Lower bounds from spin-reflection positivity for an acyclic C₁₂H₁₄ hydrocarbon in the Hubbard model

The molecule is C₁₂H₁₄, with the SMILES C=CC=C(C(=C)C=C)C(=C)C=C. Its 12 carbons, numbered in that order, have one π orbital each, and the 11 bonds are 1–2–3–4–5–6, 7–8, 9–10, 11–12, 4–9, 5–7 and 9–11. The Hamiltonian is H = −t Σ hᵢⱼ + U Σ nᵢ↑nᵢ↓, where hᵢⱼ = Σσ (c†ᵢσ cⱼσ + h.c.) hops along a bond. Here t = 1 and U = 3, so energies are in units of t.

E(M) is the lowest energy of this finite lattice model with 12 π electrons and Sᶻ = M, that is, with total spin at least M. We certify these energies and the spin gap.

Bounds are rounded outwards (lower ones down, upper ones up), unless marked ≈. Differences and percentages come from the printed numbers, and errors marked < are rounded up.

Atoms 1, 3, 5, 8, 9 and 12 form one sublattice, against six in the other, and we start from half the difference, M = 0. Exchange particles and holes for the down spins, with a sign on one sublattice. A state becomes a 924×924 matrix W, indexed by the occupations a of six up electrons and b of six down holes. H acts as L(W) = TW + WT + D∘W, where T is the spinless hopping, ∘ multiplies entries, and D(a, b) = 18 − 3a·b. The cross term is minus a Gram matrix.

Replacing a Hermitian W by |W| can't raise that term and changes no other, so some lowest state has W₀ ⪰ 0 (Lieb). If W ≻ 0 and L(W) ⪰ eW, then E(0) tr(W₀W) = tr(W₀L(W)) ≥ e tr(W₀W). This matrix form of Barta's bound needs only 924×924 factorizations for 853,776 amplitudes. The Hückel levels are ±2.232, ±1.618, ±1.464, ±0.865, ±0.618 and ±0.354. W = 1 has L(W) = 2T, so the lowest six give e ≈ 2×(−7.151) = −14.302. The best determinant found gives −6.44479 and a converged Lanczos vector −7.73326. Errors below are measured from the latter, as shares of the correlation energy between the two, 1.28847.

The matrix exp(−βT) is a projected spin-density-wave state, and multiplying its entries by exp(−gD), a Gutzwiller factor, keeps it positive. With tr W² = 1 and δ = 10⁻⁷ added to the diagonal, the largest e and the Rayleigh quotient bracket E(0) (a dash is below −100):

β | g = 0 | g = 0.05 | g = 0.1 | g = 0.2 | g = 0.3
0.3 | [−10.0, −5.1] | [−10.4, −4.6] | [−10.8, −4.2] | [−11.5, −3.3] | [−12.1, −2.6]
0.5 | [−10.8, −6.3] | [−9.0, −6.1] | [−9.4, −5.8] | [−10.3, −4.9] | [−11.1, −3.9]
0.7 | [−39, −6.7] | [−12.8, −6.81] | [−8.53, −6.6] | [−9.5, −6.0] | [−10.4, −5.0]
1.5 | [–, −6.1] | [−50, −6.87] | [−22, −7.30] | [−8.64, −7.44] | [−9.2, −6.82]
3 | [–, −5.5] | [−70, −6.4] | [−35, −7.03] | [−17.0, −7.53] | [−13.8, −7.17]
10 | [–, −5.3] | [–, −6.2] | [−86, −6.88] | [−69, −7.43] | [−69, −7.13]

The best lower bound here, at β = 0.7 and g = 0.1, errs by 62%, and the best upper bound, at β = 3 and g = 0.2, by 16%. The latter state's own lower bound is worse than that of W = 1. Lanczos vectors grown from W = 1 needn't be positive, so δ is tuned for their lower bounds.

steps | least eigenvalue of W | δ | E(0) ≥ | error | E(0) ≤ | error
4 | −0.03 | 0.1 | −10.63 | 225% | −6.187 | 120%
8 | −0.01 | 0.1 | −9.33 | 124% | −7.422 | 24%
12 | −0.009 | 0.3 | −11.37 | 282% | −7.705 | 2.2%
16 | −0.002 | 0.03 | −11.13 | 264% | −7.7316 | 0.13%
24 | −2×10⁻⁵ | 10⁻⁴ | −8.19 | 35% | −7.73326 | <0.0008%

After 81 Lanczos steps, W's eigenvalues begin 0.732, 0.332, 0.268, 0.238 and 0.190. With δ = 10⁻⁹ it proves −7.73327 ≤ E(0) ≤ −7.73326, in 10 s. Other sectors go the same way.

M | size of W | free electrons | E(M) ≥ | E(M) ≤ | E(M) − E(M − 1)
0 | 924 | −14.302 | −7.7333 | −7.7332 | –
1 | 792 | −13.594 | −7.3444 | −7.3443 | [0.3888, 0.3890]
2 | 495 | −12.358 | −6.6950 | −6.6949 | [0.6493, 0.6495]
3 | 220 | −10.628 | −5.8216 | −5.8215 | [0.8733, 0.8735]
4 | 66 | −7.700 | −4.2438 | −4.2437 | [1.5777, 1.5779]
5 | 12 | −4.464 | −2.4622 | −2.4621 | [1.7815, 1.7817]
6 | 1 | 0.000 | 0.0000 | 0.0000 | [2.4621, 2.4622]

So the ground state is a singlet, and the lowest state of higher spin is 0.3888 to 0.3890 above it, against 0.708 for free electrons.